Delsarte–Yudin and Cohn–Woo three-point bounds for 5 particles on the sphere S² with the Gaussian core exp(−1.5r²)

N = 5 classical particles lie on the unit sphere in ℝ³, and r is the chord between two. The energy E sums exp(−1.5r²) over all 10 pairs, and E₀ is its minimum.

Bounds are rounded outwards (lower ones down, upper ones up). The percentages that pairs and triples leave or close come from the printed bounds.

With t = x·y = 1 − r²/2, a pair has f(t) = exp(3t − 3). The zonal polynomials of S² are P₁ = t, P₂ = (3t² − 1)/2, P₃ = (5t³ − 3t)/2, P₄ = (35t⁴ − 30t² + 3)/8, … By the addition theorem, each structure factor S_k = 1 + (2/5) Σ_pairs P_k(t) is a sum of squares. For h = Σ c_k P_k,
E = 12.5 c₀ − 2.5 h(1) + Σ_pairs (f − h) + 2.5 Σ_(k≥1) c_k S_k,
so E₀ ≥ 12.5 c₀ − 2.5 h(1) if h ≤ f and c₁, c₂, … ≥ 0.

Where should h touch f? The uniform moments are ⟨t^j⟩ = 0, 1/3, 0, … If S₁ to S_m vanished, a particle's 4 partners would have Σ t^j = 5⟨t^j⟩ − 1 = −1, 2/3, −1, … up to j = m. Rule m, the Gauss or Radau quadrature for these sums, puts w partners at each root t of a polynomial. As f's derivatives are nonnegative, its Hermite interpolant there is an h ≤ f. Each has c_k ≥ 0, and proves E₀ ≥ 2.5 Σ w f. The last column is the rule's own 1 + Σ w P_(m+1)(t), which no real configuration can make negative. All entries are calculated from the unrounded t and w.
m | polynomial | t (w) | f(t) | lower bound | S_(m+1)
1 | 4t + 1 | −1/4 (4) | 0.02352 | 0.2351 | −0.63
2 | (t + 1)(9t + 1) | −1 (0.63), −1/9 (3.38) | 0.002479, 0.03567 | 0.3048 | 0.93
At m = 3, 3t² + 6t + 1 has a root outside (−1, 1). Rule 2 has S₄ = 2.7, S₅ = −0.29, S₆ = 0.83, S₇ = 1.1, S₈ = 2.2. Imposing S_k ≥ 0 up to k = 14 gives 0.3069.

For an explicit h of degree 2, round the nodes to −1, −0.1, −0.1 (doubled where h is tangent). Calculated unrounded and shown to 5 decimals, f's divided differences are
order 0: 0.00248, 0.03688, 0.03688
order 1: 0.03823, 0.11065
order 2: 0.08047
h = 0.00248 + 0.03823(t + 1) + 0.08047(t + 1)(t + 0.1)
= 0.04875 + 0.12674t + 0.08047t²
= 0.07558 + 0.12674 P₁ + 0.05365 P₂.
Here f − h = (t + 1)(t + 0.1)² f⁽³⁾(ξ)/6 ≥ 0, h(1) = 0.25597 and E₀ ≥ 0.304.

Could real particles follow rule 2? Call its shells A, B. The polynomials ℓ_a = Σ ℓ_ak P_k that are 1 on shell a and 0 on the others are −0.125 − 1.125 P₁, 1.125 + 1.125 P₁. Sums of their products would be uniform averages, so a pair in shell c, at t, would carry 5 Σ ℓ_ak ℓ_bk P_k(t)/n_k − ℓ_a(1)δ_bc − ℓ_b(1)δ_ac triangles with the other sides a and b, where n_k = 1, 3 counts harmonics. The table uses the unrounded t and ℓ.
ab on c | Gram determinant | count
AA on A | −4 | 0.469
AB on A | −1.235 | −0.844
BB on A | −0.049 | 4.219
AA on B | −1.235 | −0.156
AB on B | −0.049 | 0.781
BB on B | 0.96 | 1.594
The count is negative for AB on A and AA on B. The count is positive, although a negative determinant forbids the triangle, for AA on A, BB on A and AB on B.

For three distinct particles x, y, z let u = x·y, v = x·z, p = y·z − uv and q = (1 − u²)(1 − v²). The zonal polynomials of the azimuths about x become Q₀ = 1, Q₁ = p, Q₂ = 2p² − q, Q₃ = 4p³ − 3pq, Q₄ = 8p⁴ − 8p²q + q², Q₅ = 16p⁵ − 20p³q + 5pq², … Averaged over triples, M_k[i, j] = 3⟨u^i v^j Q_k⟩ + ⟨u^(i+j) (1 − u²)^k⟩ is positive semidefinite, by the same addition theorem, and the Gram determinant requires q ≥ p². A semidefinite program adds this up to total degree D, and interval arithmetic verifies its bound.
D | moments | nearest shells t (w) with w > 0.06, uncertified | lower bound | seconds
4 | 10 | −1 (0.6), −0.39 (0.8), −0.04 (2.6) | 0.3229 | 0.1
6 | 22 | −1 (0.4), −0.63 (0.7), −0.05 (2.8), 0.19 (0.1) | 0.33262 | 0.08
8 | 40 | −1 (0.4), −0.5 (1.2), 0 (2.4) | 0.3345278 | 0.8

The best of 1000 numerical descents has, numerically, the point group D3h and 2 kinds of site (3 + 2). Its pairs lie at t = −1 (×1), −1/2 (×3), 0 (×6), where f = 0.002479, 0.01111, 0.04979. Its verified energy gives 0.3345278 ≤ E₀ ≤ 0.3345282. Pairs alone leave 8.3% of the upper bound. Triples close 57.9% of that at D = 4, 93.1% at D = 6 and over 99.9% at D = 8, leaving 0.00012%.

At D = 6 the gain over pairs (uncertified) falls to 88% without q ≥ p², 94% without M₀, 28% without M₁ and 34% without M₂. It stays above 95% without M₃. At D = 8, no pair's slack can exceed the gap, so interval bounds on it show that a ground state has every r in [1.411, 1.418], [1.727, 1.735] or [1.998, 2].